Pairing of 6 active neutrons in orbits of a spherical Nilsson potential: quasi-spin bounds

Above a frozen core, the model keeps six levels (0d5/2, 1s1/2, 0d3/2, 0f7/2, 1p3/2, 0f5/2) at ε = 0, 1.9, 2.4, 7.2, 9.8, 10.5 MeV, with room for Ω = 3, 1, 2, 4, 2, 3 time-reversed pairs. All 6 neutrons are paired (seniority 0). With p_j pairs in level j, and S₊ = Σ S_j₊ creating a pair in any state,
H = 3.8 p₂ + 4.8 p₃ + 14.4 p₄ + 19.6 p₅ + 21 p₆ − G S₊S₋, G = 0.8 MeV.
Bound the lowest energy E in this sector.

Bounds are rounded outwards (lower ones down, upper ones up), and the terms that go into them to the safe side. Gaps come from the printed numbers, unless stated otherwise.

The levels are quasi-spins 3/2, 1/2, 1, 2, 1, 3/2, with S_j₊S_j₋ = p_j(Ω_j − p_j + 1). The Fermi sea p = (3, 0, 0, 0, 0, 0) gives E ≤ 0 − 0.8·(3·1) = −2.4. The total quasi-spin is ≤ 15/2, so its Casimir gives S₊S₋ ≤ 3·13 = 39 and E ≥ 0 − 0.8·39 = −31.2. The state φ that attains 39 fills each level to 1/5, and has energy (1/5)·173.2 − 31.2 ≤ 3.44.

Schur complement. The state φ draws 3 of 15 places without replacement, so its energy variance is (3·12/14)·[2981.28/15 − (173.2/15)²] ≤ 168.24. Orthogonal to φ the quasi-spin is ≤ 13/2, so S₊S₋ ≤ 2·12 and H ≥ 0 − 0.8·24 = −19.2. The lower root of (3.44 − E)(−19.2 − E) = 168.24 gives E ≥ −25.10.

Cooper pairs as bosons. Since p_j ≥ S_j₊S_j₋/Ω_j, Cauchy–Schwarz shows that each pair has at least the energy z, for any z < 0 with G Σ Ω_j/(2ε_j − z) ≤ 1. At z = −5.44 that sum is 0.8·(3/5.44 + 1/9.24 + 2/10.24 + 4/19.84 + 2/25.04 + 3/26.44) < 1, so E ≥ 3·(−5.44) ≥ −16.32.

Two-level pieces. Write H as a sum of five pieces, each with one step of the spectrum and a share of G, so that E is at least the sum of their minima. With q pairs above level k, a piece is tridiagonal in q, for two quasi-spins that Perron–Frobenius makes maximal.
k | piece | quasi-spins | q | lowest ≥
1 | 3.8 q − 0.24 S₊S₋ | 3/2, 6 | 0 to 3 | −2.609
2 | 1 q − 0.056 S₊S₋ | 2, 11/2 | 0 to 3 | −0.751
3 | 9.6 q − 0.448 S₊S₋ | 3, 9/2 | 0 to 3 | −8.285
4 | 5.2 q − 0.048 S₊S₋ | 5, 5/2 | 0 to 3 | −1.205
5 | 1.4 q − 0.008 S₊S₋ | 6, 3/2 | 0 to 3 | −0.244
Piece 1 has diagonal (−0.72, −0.04, 1.6, 4.2) and off-diagonal −0.24·(6, √88, √90). Shifted by 2.609, its pivots are 1.89, 1.47, 0.764, 0.022 > 0.
Piece 2 has diagonal (−0.336, 0.048, 0.656, 1.488) and off-diagonal −0.056·(√66, √120, √108). Shifted by 0.751, its pivots are 0.415, 0.300, 0.154, 0.035 > 0.
Piece 3 has diagonal (−5.376, 1.088, 9.344, 19.392) and off-diagonal −0.448·(√108, √160, √126). Shifted by 8.285, its pivots are 2.91, 1.92, 0.918, 0.13 > 0.
Summing all five, E ≥ −13.10.

Barta. No off-diagonal element of H is positive, so E is at least the least local energy Hψ/ψ of any ψ > 0. With the amplitude Π x_j^p_j on each placement of the 3 pairs, Hψ/ψ = Σ 2ε_j p_j − G[3 + (Σ p_j/x_j)(Σ (Ω_j − p_j) x_j)]. For x = 1, 0.554, 0.546, 0.274, 0.217, 0.206, the five lowest of the 48 fillings p and the highest are
(0, 1, 2, 0, 0, 0): 13.4 − 0.8·(3 + 5.4681·5.148) ≥ −11.52
(0, 0, 0, 3, 0, 0): 43.2 − 0.8·(3 + 10.949·5.972) ≥ −11.51
(2, 1, 0, 0, 0, 0): 3.8 − 0.8·(3 + 3.806·4.24) ≥ −11.51
(3, 0, 0, 0, 0, 0): 0 − 0.8·(3 + 3·3.794) ≥ −11.51
(0, 0, 0, 0, 2, 1): 60.2 − 0.8·(3 + 14.071·6.154) ≥ −11.48
(1, 0, 0, 0, 0, 2): 42 − 0.8·(3 + 10.709·5.382) ≥ −6.51
So E ≥ −11.52.

The projected BCS state (S₁₊ + 0.6 S₂₊ + 0.53 S₃₊ + 0.24 S₄₊ + 0.18 S₅₊ + 0.17 S₆₊)³|0⟩/3! has a squared norm of about 7.20, the t³ coefficient of (1 + t)³ (1 + 0.36 t) (1 + 0.2809 t)² (1 + 0.0576 t)⁴ (1 + 0.0324 t)² (1 + 0.0289 t)³. It has ⟨p⟩ ≈ 1.79, 0.309, 0.505, 0.236, 0.0672, 0.0901 and, from unrounded values, Σ 2ε_j⟨p_j⟩ ≤ 10.2007 and ⟨S₊S₋⟩ ≥ 25.2191, so E ≤ 10.2007 − 0.8·25.2191 ≤ −9.974. Barta's least and greatest local energies Hψ/ψ for a converged ψ > 0 (48 components, 20 ms) give −10.008 ≤ E ≤ −10.007, with ⟨p⟩ ≈ 1.80, 0.305, 0.501, 0.234, 0.0693, 0.0920. That upper bound is a gain of 7.607 MeV on the sea, of which this projected state misses 0.43%.

The column G = 0.8 gives the gap from each lower bound above to −10.007, as a share of that gain. The other two use their own gains, and retuned, unrounded bounds.
method | G = 0.2 | G = 0.8 | G = 3.2 | time
Casimir | 3533% | 279% | 37% | <1 ms
Schur | 4359% | 198% | 5.2% | <1 ms
bosons | 17% | 83% | 24% | 0.1 s
two-level pieces | 303% | 41% | 1.7% | 0.1 s
Barta | 148% | 20% | 0.73% | 30 ms